Casimir inequalities for the spin-(½, 5/2, ½, ½) Heisenberg ladder with columnar dimerization

Each cell n ∈ ℤ has spins aₙ, bₙ, cₙ and dₙ of lengths ½, 5/2, ½ and ½ (ħ = 1), and

H = Σₙ [4 (aₙ·cₙ + bₙ·dₙ) + 3 (cₙ·aₙ₊₁ + dₙ·bₙ₊₁) + 2 (aₙ·bₙ + cₙ·dₙ)].

Bound the ground-state energy per cell, e, in exact rationals by adding angular momenta.

Bounds and percentage ranges are rounded outwards (lower ends down, upper ends up), but a fraction's decimal after ≈ is rounded to the nearest. The gap and percentages come from the printed bounds.

Averaged over n, let x = ⟨aₙ·cₙ⟩, y = ⟨bₙ·dₙ⟩, z = ⟨cₙ·aₙ₊₁⟩, u = ⟨dₙ·bₙ₊₁⟩, v = ⟨aₙ·bₙ⟩ and w = ⟨cₙ·dₙ⟩, so that e = 4x + 4y + 3z + 3u + 2v + 2w. A block here is two groups of spins, with one coupling inside each and one between them. The pairs in a group of total length A add up to [A(A + 1) − Σs(s + 1)]/2, and groups of lengths A ≥ B have a scalar product in [−B(A + 1), AB]. A block's lowest level is a linear inequality on the means, and a linear program combines these.

Single bonds give x ≥ −3/4, y ≥ −7/4, z ≥ −3/4, u ≥ −7/4, v ≥ −7/4 and w ≥ −3/4, so e ≥ −3 − 7 − 9/4 − 21/4 − 7/2 − 3/2 = −45/2 = −22.5.

Blocks of three spins:
- c₁·(a₁ + a₂) ≥ −½×(1 + 1), so x + z ≥ −1 (the last optimum had −3/2).
- a₁·(b₁ + c₁) ≥ −½×(3 + 1), so x + v ≥ −2 (was −5/2).
- c₁·(a₁ + d₁) ≥ −½×(1 + 1), so x + w ≥ −1 (was −3/2).
- d₁·(b₁ + b₂) ≥ −½×(5 + 1), so y + u ≥ −3 (was −7/2).
- d₁·(b₁ + c₁) ≥ −½×(3 + 1), so y + w ≥ −2 (was −5/2).
- a₂·(c₁ + b₂) ≥ −½×(3 + 1), so z + v ≥ −2 (was −5/2).
Then e = 2(x + z) + (x + v) + (x + w) + 3(y + u) + (y + w) + (z + v) ≥ −2 − 2 − 1 − 9 − 2 − 2 = −18. An optimal point is x = −1/2, y = −3/2, z = −1/2, u = −3/2, v = −3/2, w = −1/2.

Blocks of four spins:
- a₂·(c₁ + b₂ + c₂) ≥ −½×(7/2 + 1), so x + z + v ≥ −9/4 (was −5/2).
- c₁·(a₁ + d₁ + a₂) ≥ −½×(3/2 + 1), so x + z + w ≥ −5/4 (was −3/2).
Then e = (x + z) + (x + z + v) + (x + z + w) + (x + v) + 3(y + u) + (y + w) ≥ −1 − 9/4 − 5/4 − 2 − 9 − 2 = −35/2 = −17.5. An optimal point is x = −3/4, y = −7/4, z = −1/4, u = −5/4, v = −5/4, w = −1/4. Such blocks of five or six gain nothing in x, y, z, u, v and w alone.

All two-group blocks of up to six among seven consecutive spins (ordered a₁, b₁, c₁, d₁, a₂, …), with 24 unknowns, stay at −35/2.

From above, take products of blocks in which two groups at full length are coupled to their least total spin. The projection theorem gives the moments, and a bond between blocks has their product. Periods of 1 and 2 cells were searched.
- Single spins, repeated every cell: point a₁, d₁ up and b₁, c₁ down. Then x = −1/4, y = −5/4, z = −1/4, u = −5/4, v = −5/4 and w = −1/4, so e ≤ −27/2 = −13.5.
- Pairs, repeated every cell: couple b₁ with d₁ to total spin 2, pointing down, so that ⟨b₁·d₁⟩ = −7/4, ⟨bᶻ₁⟩ = −7/3 and ⟨dᶻ₁⟩ = 1/3; point a₁ up and c₁ down. Then x = −1/4, y = −7/4, z = −1/4, u = −7/9, v = −7/6 and w = −1/6, so e ≤ −55/4 = −13.75.
- Up to five spins, repeated every cell: couple b₁ + c₁ (spin 3) with a₁ + d₁ (spin 1) to total spin 2, pointing up, so that, for example, ⟨a₁·b₁⟩ = −5/3, ⟨a₁·c₁⟩ = −1/3, ⟨bᶻ₁⟩ = 20/9, ⟨cᶻ₁⟩ = 4/9 and ⟨aᶻ₁⟩ = −1/3. Then x = −1/3, y = −5/3, z = −4/27, u = −20/27, v = −5/3 and w = −1/3, so e ≤ −44/3 ≈ −14.6667.

Numerically, locally translation-invariant density matrices on 9 spins certify e ≥ −16.386 (2 s for the best cluster tried), and a matrix-product state of bond dimension 32 certifies e ≤ −16.288 (1 s). The gap between the rational bounds −35/2 and −44/3 is 2.83, about 17% of |e| ≈ 16.288. By the numerical bounds, the rational lower bound's own error is 39 to 43% of that gap.

The matrix-product state has x = −0.3977, y = −1.5449, z = −0.3131, u = −1.3871, v = −1.4617 and w = −0.2468 (uncertified). Its excess over −35/2 is the sum of each inequality's slack times its multiplier:

inequality | slack | multiplier | product
x + z ≥ −1 | 0.2892 | 1 | 0.2892
x + z + v ≥ −9/4 | 0.0775 | 1 | 0.0775
x + z + w ≥ −5/4 | 0.2924 | 1 | 0.2924
x + v ≥ −2 | 0.1406 | 1 | 0.1406
y + u ≥ −3 | 0.0680 | 3 | 0.2040
y + w ≥ −2 | 0.2083 | 1 | 0.2083

These products, from the rounded means, add up to 1.2120.

With coupling J on the v and w bonds, e = 4x + 4y + 3z + 3u + Jv + Jw. Other blocks then matter too:
- d₁·(b₁ + c₁ + b₂) ≥ −½×(11/2 + 1), so y + u + w ≥ −13/4.

J | optimal x, y, z, u, v, w | e ≥
0 to 4 | −3/4, −7/4, −1/4, −5/4, −5/4, −1/4 | −29/2 − (3/2)J
4 to 16 | −1/4, −5/4, −1/4, −5/4, −7/4, −3/4 | −21/2 − (5/2)J